Testing a bound from the variance for a cosh-type well in four-dimensional hyperbolic space

(a) A particle in four-dimensional hyperbolic space of curvature −1 has H = −∇² + V with V = (1/2) cosh²r − sech²r (ħ²/2m = 1), where r is the distance from a fixed point. E₀ is its lowest energy. The ground state has no node, so work among radial states. Here ∇²ψ = ψ″ + 3ψ′ coth r, with weight sinh³r. Put y = sech²r ∈ (0, 1], so that y′ = −2y tanh r, tanh²r = 1 − y and V = 1/(2y) − y. The state ψ = (1 − 3y)φ with φ = sech⁴r has mean energy η and variance σ². Let C = η − σ. Prove or refute the claim E₀ ≥ C.
(b) As in (a), with V = (1/2) cosh²r − 4 sech²r (which becomes 1/(2y) − 4y).

Bounds are rounded outwards (lower ones down, upper ones up), energy variances are rounded up, and in the proof C is rounded towards E₀. Gaps and percentages come from the rounded numbers as printed.

(a) For ψ = (1 − 3y)φ with φ = sech⁴r, (H − 16)ψ = (1/(2y) − 43/2 + 121y − 123y²)φ. Averaging over the normalized φ², ⟨yⁿ⁺¹⟩/⟨yⁿ⟩ = (2n + 5)/(2n + 9), so ⟨1/y²⟩ = 35/3, ⟨1/y⟩ = 7/3, ⟨y⟩ = 5/9, ⟨y²⟩ = 35/99, ⟨y³⟩ = 35/143 and ⟨y⁴⟩ = 7/39. Then
  ‖ψ‖² = ⟨1 − 6y + 9y²⟩ = 1 − 10/3 + 35/11 = 28/33
  (ψ, (H − 16)ψ) = ⟨1/(2y) − 23 + 371y/2 − 486y² + 369y³⟩ = 7/6 − 23 + 1855/18 − 1890/11 + 12915/143 = −362/1287
  ‖(H − 16)ψ‖² = ⟨1/(4y²) − 43/(2y) + 2333/4 − 5326y + 19930y² − 29766y³ + 15129y⁴⟩ = 35/12 − 301/6 + 2333/4 − 26630/9 + 697550/99 − 94710/13 + 35301/13 = 68401/1287
so η = 16 + (−362/1287)/(28/33) = 8555/546 and σ² = (68401/1287)/(28/33) − (181/546)² < 62.6. Exactly, σ² = 4660178/74529, so C = 8555/546 − √(4660178/74529) > 7.76. Some point of the spectrum lies within σ of η, but it need not be the lowest.

The state ψ = (sech r)^a has ⟨yⁿ⁺¹⟩/⟨yⁿ⟩ = (2a + 2n − 3)/(2a + 2n + 1), and kinetic energy 4a²/(2a + 1). So ⟨H⟩ = 4a²/(2a + 1) + (2a − 1)/(2(2a − 5)) − (2a − 3)/(2a + 1), which has a minimum near a = 3.24, and a = 3 gives E₀ ≤ 36/7 + 5/2 − 3/7 = 101/14 < 7.22. That is less than C, so the claim is false.

A valid lower bound. For real W(r), integrating ‖ψ′ + Wψ‖² by parts gives H = A†A + U, with A = d/dr + W and U = V + div W − W², where div W = W′ + 3W coth r. As A†A ≥ 0, E₀ ≥ inf U, and a number lies under U if the difference can be written with no negative term. With W = (a + by) tanh r, U = 1/(2y) + 3a − a² + (a² − 2ab + a + b − 1)y + (2ab − b² + 3b)y² + b²y³, and inf U is largest near a = 2.69 and b = −1.15. For W = (8/3 − y) tanh r,
  div W = 8 + 5y/3 − 3y² and W² = 64/9 − 112y/9 + 19y²/3 − y³
  U = 1/(2y) + 8/9 + 118y/9 − 28y²/3 + y³
  y(U − 11/2) = 1/2 − 83y/18 + 118y²/9 − 28y³/3 + y⁴ = (y − 1/4)²[(1 − y)(47/6 − y) + 1079/8208] + (1369/2052)(y − 17/296)² ≥ 0
so E₀ ≥ 11/2 = 5.5.

So 5.50 ≤ E₀ ≤ 7.22, a gap of 25% of the zero-point energy (6.91). Numerically (uncertified) E₀ ≈ 6.408. On the same scale the lower bound misses it by 13%, and the upper by 12%. C ≈ 7.761 lies above the numerical E₀ by 20% of that scale. The next level in this sector is near 12.7, against η ≈ 15.7.

(b) For ψ = (1 − 3y)φ with φ = sech⁴r, (H − 13)ψ = (1/(2y) − 37/2 + 109y − 114y²)φ. Averaging over the normalized φ², ⟨yⁿ⁺¹⟩/⟨yⁿ⟩ = (2n + 5)/(2n + 9), so ⟨1/y²⟩ = 35/3, ⟨1/y⟩ = 7/3, ⟨y⟩ = 5/9, ⟨y²⟩ = 35/99, ⟨y³⟩ = 35/143 and ⟨y⁴⟩ = 7/39. Then
  ‖ψ‖² = ⟨1 − 6y + 9y²⟩ = 1 − 10/3 + 35/11 = 28/33
  (ψ, (H − 13)ψ) = ⟨1/(2y) − 20 + 329y/2 − 441y² + 342y³⟩ = 7/6 − 20 + 1645/18 − 1715/11 + 11970/143 = 454/1287
  ‖(H − 13)ψ‖² = ⟨1/(4y²) − 37/(2y) + 1805/4 − 4147y + 16099y² − 24852y³ + 12996y⁴⟩ = 35/12 − 259/6 + 1805/4 − 20735/9 + 563465/99 − 869820/143 + 30324/13 = 62593/1287
so η = 13 + (454/1287)/(28/33) = 7325/546 and σ² = (62593/1287)/(28/33) − (227/546)² < 57.2. Exactly, σ² = 4259090/74529, so C = 7325/546 − √(4259090/74529) > 5.85.

The state ψ = (sech r)^a has ⟨yⁿ⁺¹⟩/⟨yⁿ⟩ = (2a + 2n − 3)/(2a + 2n + 1), and kinetic energy 4a²/(2a + 1). So ⟨H⟩ = 4a²/(2a + 1) + (2a − 1)/(2(2a − 5)) − 4(2a − 3)/(2a + 1), which has a minimum near a = 3.34, and a = 7/2 gives E₀ ≤ 49/8 + 3/2 − 2 = 45/8 < 5.63. That is less than C, so the claim is false.

A valid lower bound. With W = (a + by + ky²) tanh r, U = 1/(2y) + 3a − a² + (a² − 2ab + a + b − 4)y + (2ab − 2ak − b² + 3b − k)y² + (2ak + b² − 2bk + 5k)y³ + (2bk − k²)y⁴ + k²y⁵, and inf U is largest near a = 3.48, b = −3.21 and k = 2.26. For W = (7/2 − 10y/3 + 5y²/2) tanh r,
  div W = 21/2 + y/6 − 25y²/2 + 25y³/2 and W² = 49/4 − 427y/12 + 935y²/18 − 815y³/18 + 275y⁴/12 − 25y⁵/4
  U = 1/(2y) − 7/4 + 127y/4 − 580y²/9 + 520y³/9 − 275y⁴/12 + 25y⁵/4
  y(U − 39/8) = 1/2 − 53y/8 + 127y²/4 − 580y³/9 + 520y⁴/9 − 275y⁵/12 + 25y⁶/4 = (y − 1/5)²[(y − 2/3)²[(25/4)(y − 29/30)² + 1243/144] + 16(y − 3/5)² + (61/2025 − y/60)] + 1/90 + 173y/9000 ≥ 0
so E₀ ≥ 39/8 > 4.87.

So 4.87 ≤ E₀ ≤ 5.63, a gap of 8.7% of the zero-point energy (8.71). Numerically (uncertified) E₀ ≈ 5.213. On the same scale the lower bound misses it by 3.9%, and the upper by 4.8%. C ≈ 5.856 lies above the numerical E₀ by 7.4% of that scale. The next level in this sector is near 11.7, against η ≈ 13.4.